4-state clock chain, with J₁ and J₂

An infinite chain has angles φ that are multiples of 90°. The energy is the sum over i of w = J₁·cos(φᵢ − φᵢ₋₁) + J₂·cos(φᵢ − φᵢ₋₂). Bound the least energy per site, E₀, over all sequences, for (J₁, J₂) = (−7, 1), (3, 1) and (−1, 1).

Only the turns φᵢ − φᵢ₋₁ matter. Write each as a digit, in units of 90°. A sequence is a walk v → v′ on 4 states, the last symbol, and w(x) is the cost of appending x. For any function u, u(v′) − u(v) telescopes, so E₀ ≥ min [w + u(v′) − u(v)] over all steps. Any cycle's mean cost is an upper bound, and the best u reaches the minimum mean cycle.

For (−7, 1), no step is cheaper than appending 0 to 2, so E₀ ≥ −7 − 1 = −8. Let fₖ(v) = min [w + fₖ₋₁(v′)], with f₀ = 0, be the least cost of k steps from v.

v | w(0) | w(1) | w(2) | w(3) | f₁ | f₂ | f₃ | f₄
0 | −6 | 0 | 6 | 0 | −6 | −12 | −18 | −24
1 | −7 | −1 | 7 | 1 | −7 | −13 | −19 | −25
2 | −8 | 0 | 8 | 0 | −8 | −14 | −20 | −26
3 | −7 | 1 | 7 | −1 | −7 | −13 | −19 | −25

Cutting the walk into free pieces of k steps gives E₀ ≥ min fₖ/k = −8, −7, −20/3, −13/2. Karp's algorithm finds the cycle (0), which gives E₀ ≤ −6, leaving gaps of 14%, 7.1%, 4.8%, 3.6%. Gaps are relative to the full range of the energy per site, from the minimum to the maximum mean cycle, 14. Take u = min [fₖ + 6k] over k = 0 to 4. Then no excess Δ = w + u(v′) − u(v) + 6 is negative:

v | u | Δ(0) | Δ(1) | Δ(2) | Δ(3)
0 | 0 | 0 | 5 | 10 | 5
1 | −1 | 0 | 5 | 12 | 7
2 | −2 | 0 | 7 | 14 | 7
3 | −1 | 0 | 7 | 12 | 5

Δ vanishes along 0 → 0, which repeats (0), so E₀ = J₁ + J₂ = −6. No other cycle ties. A cheapest fault, …(0) 10 (0)…, pays 5 on 0 → 1. Now vary J₁ alone. As E₀ is concave, certificates at the crossings and limits (not shown) prove the whole table.

a ground state | E₀ | range
(0) | 1 + J₁ | J₁ ≤ −2
(1) | −1 | −2 ≤ J₁ ≤ 2
(2) | 1 − J₁ | J₁ ≥ 2

For (3, 1), no step is cheaper than appending 2 to 0, so E₀ ≥ −3 − 1 = −4.

v | w(0) | w(1) | w(2) | w(3) | f₁ | f₂ | f₃ | f₄
0 | 4 | 0 | −4 | 0 | −4 | −6 | −8 | −10
1 | 3 | −1 | −3 | 1 | −3 | −5 | −7 | −9
2 | 2 | 0 | −2 | 0 | −2 | −4 | −6 | −8
3 | 3 | 1 | −3 | −1 | −3 | −5 | −7 | −9

So E₀ ≥ min fₖ/k = −4, −3, −8/3, −5/2. Karp's algorithm finds the cycle (2), which gives E₀ ≤ −2, leaving gaps of 33%, 17%, 11%, 8.3%. Gaps are relative to the full range, 6. Take u = min [fₖ + 2k] over k = 0 to 4. Then no excess Δ = w + u(v′) − u(v) + 2 is negative:

v | u | Δ(0) | Δ(1) | Δ(2) | Δ(3)
0 | −2 | 6 | 3 | 0 | 3
1 | −1 | 4 | 1 | 0 | 3
2 | 0 | 2 | 1 | 0 | 1
3 | −1 | 4 | 3 | 0 | 1

Δ vanishes along 2 → 2, which repeats (2), so E₀ = J₂ − J₁ = −2. No other cycle ties. A cheapest fault, …(2) 12 (2)…, pays 1 on 2 → 1. Now vary J₁ alone.

a ground state | E₀ | range
(0) | 1 + J₁ | J₁ ≤ −2
(1) | −1 | −2 ≤ J₁ ≤ 2
(2) | 1 − J₁ | J₁ ≥ 2

For (−1, 1), no step is cheaper than appending 0 to 2, so E₀ ≥ −1 − 1 = −2.

v | w(0) | w(1) | w(2) | w(3) | f₁ | f₂ | f₃ | f₄
0 | 0 | 0 | 0 | 0 | 0 | −2 | −2 | −4
1 | −1 | −1 | 1 | 1 | −1 | −2 | −3 | −4
2 | −2 | 0 | 2 | 0 | −2 | −2 | −4 | −4
3 | −1 | 1 | 1 | −1 | −1 | −2 | −3 | −4

So E₀ ≥ min fₖ/k = −2, −1, −4/3, −1. Karp's algorithm finds the cycle (1), which gives E₀ ≤ −1, leaving gaps of 33%, 0, 11%, 0. Gaps are relative to the full range, 3. Take u = min [fₖ + k] over k = 0 to 4. Then no excess Δ = w + u(v′) − u(v) + 1 is negative:

v | u | Δ(0) | Δ(1) | Δ(2) | Δ(3)
0 | 0 | 1 | 1 | 0 | 1
1 | 0 | 0 | 0 | 1 | 2
2 | −1 | 0 | 2 | 3 | 2
3 | 0 | 0 | 2 | 1 | 0

Δ vanishes along 1 → 1, which repeats (1), so E₀ = −J₂ = −1. The only other such cycles, (3) and (02), share no state with it or each other, so there is no residual entropy. Now vary J₁ alone.

a ground state | E₀ | range
(0) | 1 + J₁ | J₁ ≤ −2
(1) | −1 | −2 ≤ J₁ ≤ 2
(2) | 1 − J₁ | J₁ ≥ 2